The mean square charge of Ti in triplet TiH⁺ from density matrices under an energy cap

TiH⁺ has a bond of 1.70 Å, with z pointing from Ti to H. Ĥ is the Coulomb Hamiltonian of 4 electrons (18 more are frozen) in 7 orbitals: 6σ² 1δ¹ 3π¹ of Hartree–Fock (ROHF) in def2-TZVP, and the 4 virtual combinations closest to the MINAO space. Its rounded integrals define a finite-basis problem, not the continuum one. Energies are in mEh, with totals counted from E(ROHF) = −848.724 Eh. The spin-averaged Fock levels are 6σ −587 (69% on H), 1δ −317/−40, 3π −307/−53, 7σ −173 (94% on Ti) and 8σ 25 (78% on Ti). Percentages are uncertified weights of orbitals on atoms and, below, of vectors in excitations i → a of the ROHF determinant (only the largest are listed).

ψ is the lowest of 55 ³B₂ states (in C₂v), and A is the mean square charge of Ti, (n − 4)², where n counts the electrons in its valence atomic orbitals. Operators are projected on these states. Atomic orbitals are the valence MINAO functions, projected on the active orbitals and Löwdin-orthogonalized. Enclose ⟨A⟩ in ψ by semidefinite programs over the 215 elements of the spin-averaged one- and two-electron density matrices, given the electron number N, the spin S and an upper bound U on the energy. Only the mean of S² is imposed, which is weaker than working in the state of largest S_z. Bounds are rounded outwards. Widths are taken from the printed bounds; other table entries, intermediate steps and diagnostics use unrounded values.

On the ³B₂ states, verified factorizations give A₋ = 0 ≤ A ≤ A₊ = 4. Every state has ⟨O†O⟩ ≥ 0 for O ~ aa (D), a†a† (Q) and a†a (G), and ⟨O†O + OO†⟩ ≥ 0 for aaa (T1) and a†aa (T2). For O ~ a†a that keep its spin and spatial symmetry, the eigenstate ψ also obeys 6 Brillouin equations ⟨[Ĥ, O]⟩ = 0 (B) and, being the lowest, stability, ⟨[O†, [Ĥ, O]]⟩ ≥ 0 (St). So ⟨A⟩ lies between the extremes of A over all density matrices that pass these tests and have ⟨Ĥ⟩ ≤ U; no gap is needed. With U = −16.89, from full CI, verified dual solutions give these intervals, whose widths are in units of 0.247, the distance from ROHF's 2.376 to the uncertified true 2.129:
conditions | largest block | seconds | energy ≥ | ⟨A⟩ | width
D and occupations ≤ 2 | 13 | 0.094 | −547 | [0.48, 4.01] | 14
DQ | 13 | 0.13 | −98 | [0.68, 2.90] | 9.0
DQG | 19 | 0.23 | −21.3 | [1.69, 2.41] | 2.9
DQG + B | 19 | 0.19 | −21.3 | [1.81, 2.24] | 1.7
DQG + T1 + T2 | 106 | 2.5 | −17.77 | [1.95, 2.27] | 1.3
DQG + T1 + T2 + B | 106 | 2.4 | −17.77 | [2.01, 2.20] | 0.77

B removes 40% of the DQG width. It cannot raise the energy bound, since the relaxed set is closed under orbital rotations. T1 and T2 take the distance from that bound to U from 4.41 to 0.88, for which a square-root law predicts a width of 0.72×√(0.88/4.41) ≈ 0.32; it is 0.32. Keeping occupations between 0 and 2, DQG + B gives [1.01, 2.62] without D, [1.72, 2.26] without Q and [0.80, 2.42] without G.

On states of this N and S, with the squares O†O sorted by O's spin, the DQG certificates read, with rounded multipliers, A − 1.69 ⪰ 0.0388(U − Ĥ) + squares, whose mean in ψ includes 54% from singlet G, 17% from triplet G and 17% from singlet D; and 2.41 − A ⪰ 0.0422(U − Ĥ) + squares, whose mean in ψ includes 35% from singlet G, 29% from triplet G and 20% from singlet D. DQG's extreme one-electron density matrices (uncertified) differ most in:
element | at the minimum | in ψ | at the maximum
6σ–8σ | −0.189 | −0.067 | 0.023
3π (one orbital) | 0.719 | 0.837 | 0.855
6σ | 1.873 | 1.968 | 1.970
1δ (one orbital) | 0.784 | 0.837 | 0.869
The minimum has |⟨[Ĥ, O]⟩| = 93 for the rotation of 6σ into 8σ, and a violated doublet T2 condition, led by a†(1δ) a(8σ) a(6σ). The maximum has |⟨[Ĥ, O]⟩| = 93 for the rotation of 6σ into 8σ, and a violated doublet T2 condition, led by a†(1δ) a(8σ) a(6σ).

Looser caps give these intervals, beside the extremes over genuine states under the same cap:
cap U | all ³B₂ states (uncertified) | DQG | DQG + B | DQG + B + St
none | – | [A₋, A₊] | [A₋, 3.39] | [A₋, 2.74]
0 (ROHF) | [1.48, 2.82] | [1.30, 2.84] | [1.50, 2.44] | [1.50, 2.39]
−15.2 (CISD) | [1.91, 2.35] | [1.63, 2.47] | [1.76, 2.27] | [1.76, 2.27]
−16.89 (full CI) | [2.113, 2.144] | [1.69, 2.41] | [1.81, 2.24] | [1.81, 2.24]

Under the ROHF cap, DQG + B gives a narrower interval than perfect knowledge of which density matrices belong to states would. With no cap, B and St leave 68% of DQG's interval, and B alone 85%. The ROHF value, 2.376, is first excluded by DQG + B, and DQG + T1 + T2 + B proves that correlation in this space lowers ⟨A⟩ by 0.17 to 0.37.